Is HAlCl⁺ linear or bent?

Let ρ be the departure of the H–Al–Cl angle of HAlCl⁺ from 180°, in radians, and model the bend as motion in a whole plane with radius ρ. In cm⁻¹,

H = −7.97∇² + V, V = 4819ρ² + 296ρ⁴.

V was fitted to CCSD(T)/def2-TZVPP energies along a relaxed scan to ρ = 0.8 (rms error 0.6 cm⁻¹), and K = 7.97 comes from the mass-weighted length of that path's inner part; the rounded numbers define H. Its levels E(n, ℓ) have n radial nodes and angular momentum ℓ. Bound γ = 1 − 4[E(0,1) − E(0,0)]/[E(1,0) − E(0,0)], which is −1 for a harmonic linear molecule and +1 for a rigidly bent one. All claims are about this model, not about experiment.

Bounds, including derived ones, are rounded outwards (lower ones down, upper ones up). Slacks come from the printed numbers.

V is lowest at 180°, with harmonic quantum 2√(7.97·4819) = 392.0. Put t = ρ². The uncertainty relation in sector ℓ is ⟨−∇²⟩⟨t⟩ ≥ (ℓ + 1)², so a line under V(t) gives a bound. V exceeds its tangent at t = b by 296(t − b)². For ℓ = 0, b = 0.04 gives −0.474 + 2√(7.97·4842.68), so E(0,0) ≥ 392.44. For ℓ = 1, b = 0.08 gives −1.894 + 4√(7.97·4866.36), so E(0,1) ≥ 785.86. For ℓ = 2, b = 0.1 gives −2.96 + 6√(7.97·4878.2), so E(0,2) ≥ 1180.1.

From above, the radial function ρ^p exp(−kt) has ⟨tʲ⟩ = (p + 1)…(p + j)/(2k)ʲ and kinetic energy 2Kk(1 + ℓ²/p), or 2Kk at ℓ = 0. For ℓ = 0, p = 0 and k = 12.4 give kinetic energy 197.65600 and ⟨V⟩ = 194.31452 + 0.96254, so E(0,0) ≤ 392.9331. For ℓ = 1, p = 1 and k = 12.4 give kinetic energy 395.31200 and ⟨V⟩ = 388.62903 + 2.88762, so E(0,1) ≤ 786.8287. For ℓ = 2, p = 2 and k = 12.4 give kinetic energy 592.96800 and ⟨V⟩ = 582.94355 + 5.77523, so E(0,2) ≤ 1181.6868.

Barta's bound, the least local energy Hψ/ψ of a nodeless radial function, can follow the shape of V. The function exp(−12.9978t)(1 + 0.561t)^1.2 has local energy

(392.908 + 441.486t + 103.339t² + 153.698t³ + 93.1574t⁴)/(1 + 0.561t)²,

which dips to 392.9082 at t = 0 and 392.9080 at t = 0.063. The table gives its minimum, checked by Sturm's theorem, and each bound's slack, which is its distance to the opposite bound in the last row of the final table, relative to the zero-point energy 392.9.

ℓ | Barta's function | bound | slack | slack of the tangent | slack from above
0 | exp(−12.9978t)(1 + 0.561t)^1.2 | 392.908 | 0.0056% | 0.12% | 0.00081%
1 | ρ exp(−13.7374t)(1 + 0.274t)^5.1 | 786.796 | 0.0077% | 0.25% | 0.00059%
2 | ρ² exp(−14.3051t)(1 + 0.195t)^10 | 1181.639 | 0.011% | 0.40% | 0.0011%

E(1,0) has a node, so Barta's bound does not reach it. Write V = −8.5544 + 4919.64ρ² + 296(ρ² − 0.17)², and replace the square of R = ρ² − 0.17 by RPR ≤ R², where P projects on N states of the oscillator in front, as Bazley and Fox do. That lowers every level and leaves a finite matrix. With Ritz values from above, in N + 1 states:

N | E(0,0) | E(0,1) | E(0,2) | E(1,0) | γ | time
1 | [392.45, 392.94] | [785.86, 786.83] | [1180.2, 1181.7] | [1180.0, 1182.7] | [−1.005, −0.988] | 10 ms
2 | [392.92991, 392.92993] | [786.82636, 786.82638] | [1181.6823, 1181.6824] | [1180.7, 1182.7] | [−1.0001, −0.9949] | 10 ms
3 | [392.92992, 392.92993] | [786.82637, 786.82638] | [1181.6823, 1181.6824] | [1182.6453, 1182.6454] | [−0.995132, −0.995130] | 10 ms

So in this model HAlCl⁺ is close to the linear limit. E(1,0) − E(0,2), which is zero for an oscillator, lies in [0.96290, 0.96310]; first order in 296ρ⁴ gives 2·296·7.97/4819 = 0.979.

Gaps and ratios use the printed bounds unless stated. Intermediate decimals and uncertified values are each rounded from full precision. The verdict uses the row N = 3.